Entropy of the two-species Widom–Rowlinson gas on a three-dimensional net with coordination 3, 4, 5 and 6

The infinite net has sites A, B, C and D in each cell (x,y,z). The bonds are A–B(−1,0,0), A–D, A–D(0,0,−1), A–D(0,−1,−1), B–C, B–C(0,−1,0), C–D, C–D(0,1,0), C–D(0,0,−1) and their translates, where a bare letter means cell 0. Each site is empty (0, with n = 0) or holds a particle a or b (n = 1). cᵢⱼ is 1 for two particles of different species and otherwise 0. The Boltzmann weight has a factor (1 − cᵢⱼ) for each bond. Z sums these weights on a box of N sites with free boundaries. Bound p = lim (ln Z)/N, the entropy per site.

Bounds are rounded outwards (lower ones down, upper ones up), and the gaps between them come from the printed numbers.

Give the states 0, a, b independent probabilities (1/2, 1/2, 0) on every site, which breaks no exclusion. No state has an entropy above p, so p ≥ 0.6931.

Order the sites by z, then y, then x, then letter, and write the weight as a product of one factor W per site, which depends on that site and on a few earlier ones, its shield. Summing over the last site turns its W into a number R(shield), and so on backwards, so each site multiplies Z by between min R and max R. Moving a positive factor from some sites in one W to their translates in another leaves p unchanged, and can make R more even. Each site is numbered 0, and its shield 1, 2, … is the first k of its list, but always includes those before the semicolon, with which it interacts.
A: B(−1,0,0), D(0,0,−1), D(0,−1,−1); C(0,−1,0), D(0,−1,0), D(0,1,−1), D(−1,0,0), D(1,0,−1)
B: C(0,−1,0); D(0,0,−1), D(1,0,−1), D(1,−1,−1), A, C(1,−1,0), D(0,1,−1), D(1,1,−1)
C: B, D(0,0,−1); A, C(0,−1,0), D(0,1,−1), D(0,−1,0), D(1,1,−1), D(1,0,−1)
D: C, A, C(0,−1,0); D(0,−1,0), D(0,1,−1), D(−1,0,0), D(1,−1,0), D(−1,−1,0)
Shield states are listed up to permuting the species. States that break an exclusion within the shield cannot occur, and are left out.

With nothing moved, only the sites that interact with site 0 matter.
A: W = (1 − c₀₁)(1 − c₀₂)(1 − c₀₃), so R(000) = 3, R(0ab) = R(a0b) = R(aab) = R(ab0) = R(aba) = R(abb) = 1, and otherwise R = 2.
B: W = (1 − c₀₁), so R(0) = 3, R(a) = 2.
C: W = (1 − c₀₁)(1 − c₀₂), so R(00) = 3, R(0a) = R(a0) = R(aa) = 2, R(ab) = 1.
D: W = (1 − c₀₁)(1 − c₀₂)(1 − c₀₃), so R(000) = 3, R(0ab) = R(a0b) = R(aab) = R(ab0) = R(aba) = R(abb) = 1, and otherwise R = 2.
Hence 1 × 2 × 1 × 1 ≤ e^(4p) ≤ 3 × 3 × 3 × 3, and 0.173 ≤ p ≤ 1.099.

At k = 1, move factors from 2 of A to 0 of D; 3 of A to 0 of D; 1 of B to 0 of C; 2 of C to 0 of D; 2 of D to 0 of A and 3 of D to 0 of C.
A: W = (1 − c₀₁)(1 − c₀₂)(1 − c₀₃) · (5/4)^(n₂ + n₃) · (5/6)^n₀, so R(000) = 1 + 2×5/6 = 8/3, R(0aa) = R(aaa) = 25/16 + 125/96 = 275/96, R(0ab) = R(aab) = R(aba) = R(abb) = 25/16, R(a00) = 1 + 5/6 = 11/6, R(a0b) = R(ab0) = 5/4, and otherwise R = 55/24.
B: W = (1 − c₀₁) · (3/2)^n₁, and R = 3 always.
C: W = (1 − c₀₁)(1 − c₀₂) · (2/3)^(n₀ − n₂) · (5/6)^n₀, so R(00) = 1 + 2×5/9 = 19/9, R(0a) = R(aa) = 3/2 + 5/6 = 7/3, R(a0) = 1 + 5/9 = 14/9, R(ab) = 3/2.
D: W = (1 − c₀₁)(1 − c₀₂)(1 − c₀₃) · (4/5)^(2n₀) · (2/3)^n₀ · (6/5)^(n₂ + n₃), so R(000) = 1 + 2×32/75 = 139/75, R(0aa) = R(aaa) = 36/25 + 384/625 = 1284/625, R(0ab) = R(aab) = R(aba) = R(abb) = 36/25, R(a00) = 1 + 32/75 = 107/75, R(a0b) = R(ab0) = 6/5, and otherwise R = 214/125.
Hence 5/4 × 3 × 3/2 × 6/5 ≤ e^(4p) ≤ 275/96 × 3 × 7/3 × 1284/625, and 0.477 ≤ p ≤ 0.930.

Next, arbitrary moved factors are optimized for each side separately, the lower one by a local search. The upper bound is then the Markov entropy decomposition, which replaces the entropy per site by that of a site given its shield. Gaps are relative to Δ ≈ 0.750, the midpoint of the best bounds.
k | shield states | p ≥ | p ≤ | gap/Δ | time
1 | 35 | 0.710 | 0.882 | 23% | 0.3 s
2 | 38 | 0.710 | 0.857 | 20% | 0.3 s
3 | 53 | 0.710 | 0.813 | 14% | 0.3 s
4 | 130 | 0.723 | 0.783 | 8.0% | 0.5 s
5 | 341 | 0.723 | 0.774 | 6.8% | 0.9 s
6 | 914 | 0.727 | 0.769 | 5.6% | 2 s
7 | 2,738 | 0.730 | 0.766 | 4.8% | 5 s
8 | 8,210 | 0.737 | 0.762 | 3.3% | 56 s

The Bethe approximation, 0.7414, is not excluded by the bounds. At k = 5, the upper bound is 1.099 with nothing moved, 0.882 with one-site factors, 0.796 with pairs, 0.775 with triples and 0.774 with four-site factors, as with all factors.

The local distribution that attains the k = 8 upper bound has, uncertified, ⟨nᵢ⟩ = 0.438, against 0.500 in the product state. With an added weight w^(nᵢ) for each site, the bounds on p are these.
w | product state ≥ | k = 5 ≥ | k = 5 ≤
4/5 | 0.587 | 0.639 | 0.679
7/8 | 0.628 | 0.671 | 0.716
10/11 | 0.646 | 0.684 | 0.732
1 | 0.693 | 0.723 | 0.774
11/10 | 0.741 | 0.768 | 0.818
8/7 | 0.761 | 0.784 | 0.836
5/4 | 0.810 | 0.831 | 0.880